Bounds on BLiH⁷⁺ (line, R = 0.8 bohr) carried over from other molecules

Two electrons move in the continuum around fixed nuclei: Li, B and H lie on a line in that order, with spacing R, where R = 0.8. In atomic units Ĥ = h₁ + h₂ + 1/r₁₂, with h = −∇²/2 − 3/r_Li − 5/r_B − 1/r_H. Energies omit the nuclear repulsion, 5/0.8 + 15/0.8 + 3/1.6 = 26.875. The point group is C∞v, of whose rotations about the z axis only multiples of 45° are used to sort the states. How well do certified results for other charges and sizes bound the energy E of its lowest singlet and triplet, with no new integral?

Bounds are rounded outwards (lower ones down, upper ones up), with L/κ and its weighted sum rounded down and the cost of missing charge up. Percentages come from the printed numbers.

Let another molecule have the certified lower bound L, and fit on some of these centres when enlarged κ times. Scaling gives κT − ΣZ/r + 1/r₁₂ ≥ L/κ with its charges Z, where T is the kinetic energy. From a library of solved molecules of comparable charge and size, a linear program picks some, with weights w that use no more repulsion than Ĥ has (Σw ≤ 1), and leave a share t = 1 − Σwκ ≥ 0 of T. If charges totalling z are missing once w is rounded down, they and tT are bounded like a hydrogenic atom, which costs z²/t for singlets and 5z²/(8t) for triplets. Then E is at least Σ wL/κ less that cost. Each row names a molecule, its charges and the centres that it is put on, and κ is the first two centres' distance here over that in the molecule (rounded up if irrational).

singlets of diatomics | L | κ | Z at Li | Z at B | Z at H | L/κ | w
LiHe³⁺ (3, 2) on B, Li | −10.109 | 0.8/1.5 = 8/15 | 2 | 3 | 0 | −18.955 | 1/3
Be₂⁶⁺ (4, 4) on B, H | −23.854 | 0.8/1 = 0.8 | 0 | 4 | 4 | −29.818 | 0.25
CB⁹⁺ (6, 5) on B, Li | −51.191 | 0.8/0.6 = 4/3 | 5 | 6 | 0 | −38.394 | 1/6
OC¹²⁺ (8, 6) on B, Li | −84.816 | 0.8/0.5 = 1.6 | 6 | 8 | 0 | −53.010 | 0.25
weighted sum |  | 1 | 3 | 5 | 1 | −33.4244 | 1

No charge is missing, so E ≥ −33.4244.

singlets of up to three centres | L | κ | Z at Li | Z at B | Z at H | L/κ | w
BeHeH⁵⁺ (2, 4, 1) on Li, B, H | −19.725 | 0.8/1 = 0.8 | 2 | 4 | 1 | −24.657 | 0.25
BeHe₂⁶⁺ (2, 4, 2) on Li, B, H | −21.724 | 0.8/1 = 0.8 | 2 | 4 | 2 | −27.155 | 0.25
BeLiH⁶⁺ (3, 4, 1) on Li, B, H | −22.000 | 0.8/1 = 0.8 | 3 | 4 | 1 | −27.500 | 0.25
OB¹¹⁺ (8, 5) on B, Li | −80.049 | 0.8/0.5 = 1.6 | 5 | 8 | 0 | −50.031 | 0.25
weighted sum |  | 1 | 3 | 5 | 1 | −32.3358 | 1

No charge is missing, so E ≥ −32.3358. From above, the library's best singlet trial function for this shape, that of BeHeH⁵⁺ (2, 4, 1) on Li, B, H, with κ = 0.8, has T ≤ 13.553, 1/r₁₂ ≤ 2.165 and Σ1/r ≥ 2.128 at Li, 7.307 at B and 1.956 at H, so E ≤ 13.553/0.8² + (2.165 − 3·2.128 − 5·7.307 − 1.956)/0.8 ≤ −32.210.

triplets of diatomics | L | κ | Z at Li | Z at B | Z at H | L/κ | w
LiHe³⁺ (3, 2) on B, Li | −9.062 | 0.8/1.5 = 8/15 | 2 | 3 | 0 | −16.992 | 0.146
LiHe³⁺ (3, 2) on B, H | −9.062 | 0.8/1.5 = 8/15 | 0 | 3 | 2 | −16.992 | 0.405
C₂¹⁰⁺ (6, 6) on Li, H | −43.352 | 1.6/1.5 = 16/15 | 6 | 0 | 6 | −40.643 | 0.021
OC¹²⁺ (8, 6) on B, Li | −74.797 | 0.8/0.5 = 1.6 | 6 | 8 | 0 | −46.749 | 0.418
ON¹³⁺ (8, 7) on Li, H | −70.569 | 1.6/1 = 1.6 | 8 | 0 | 7 | −44.106 | 0.008
weighted sum |  | 1871/1875 | 2.99 | 4.997 | 0.992 | −30.1101 | 0.998

With z = 0.01 + 0.003 + 0.008 and t = 4/1875, E ≥ −30.1101 − 0.1292 = −30.2393.

triplets of up to three centres | L | κ | Z at Li | Z at B | Z at H | L/κ | w
BeHeH⁵⁺ (2, 4, 1) on Li, B, H | −16.024 | 0.8/1 = 0.8 | 2 | 4 | 1 | −20.030 | 0.25
BeHe₂⁶⁺ (2, 4, 2) on Li, B, H | −17.894 | 0.8/1 = 0.8 | 2 | 4 | 2 | −22.368 | 0.25
BeLiH⁶⁺ (3, 4, 1) on Li, B, H | −19.726 | 0.8/1 = 0.8 | 3 | 4 | 1 | −24.658 | 0.25
OB¹¹⁺ (8, 5) on B, Li | −66.849 | 0.8/0.5 = 1.6 | 5 | 8 | 0 | −41.781 | 0.25
weighted sum |  | 1 | 3 | 5 | 1 | −27.2093 | 1

No charge is missing, so E ≥ −27.2093. From above, the library's best triplet trial function for this shape, that of LiHeH⁴⁺ (2, 3, 1) on Li, B, H, with κ = 0.64, has T ≤ 7.321, 1/r₁₂ ≤ 0.762 and Σ1/r ≥ 2.927 at Li, 3.872 at B and 1.280 at H, so E ≤ 7.321/0.64² + (0.762 − 3·2.927 − 5·3.872 − 1.280)/0.64 ≤ −26.906.

Solving this system directly shows the losses. In brackets is each bound's distance from the direct upper bound, relative to the ionization energy (the ion's ground energy, from a separate trial function, less this level's upper bound: −17.576 + 32.249 = 14.673 for ¹Σ⁺, −17.576 + 27.001 = 9.425 for ³Σ⁺):

spin | direct enclosure | direct, without electron repulsion | carried lower bounds | carried upper bound
singlet | [−32.2498036, −32.2497738] | −35.166 (20%) | −33.4244 (8.0%), −32.3358 (0.59%) | −32.210 (0.27%)
triplet | [−27.001363, −27.001236] | −28.264 (13%) | −30.2393 (34%), −27.2093 (2.2%) | −26.906 (1.0%)

The carried bounds alone put the triplet at least 5.0007 above the singlet.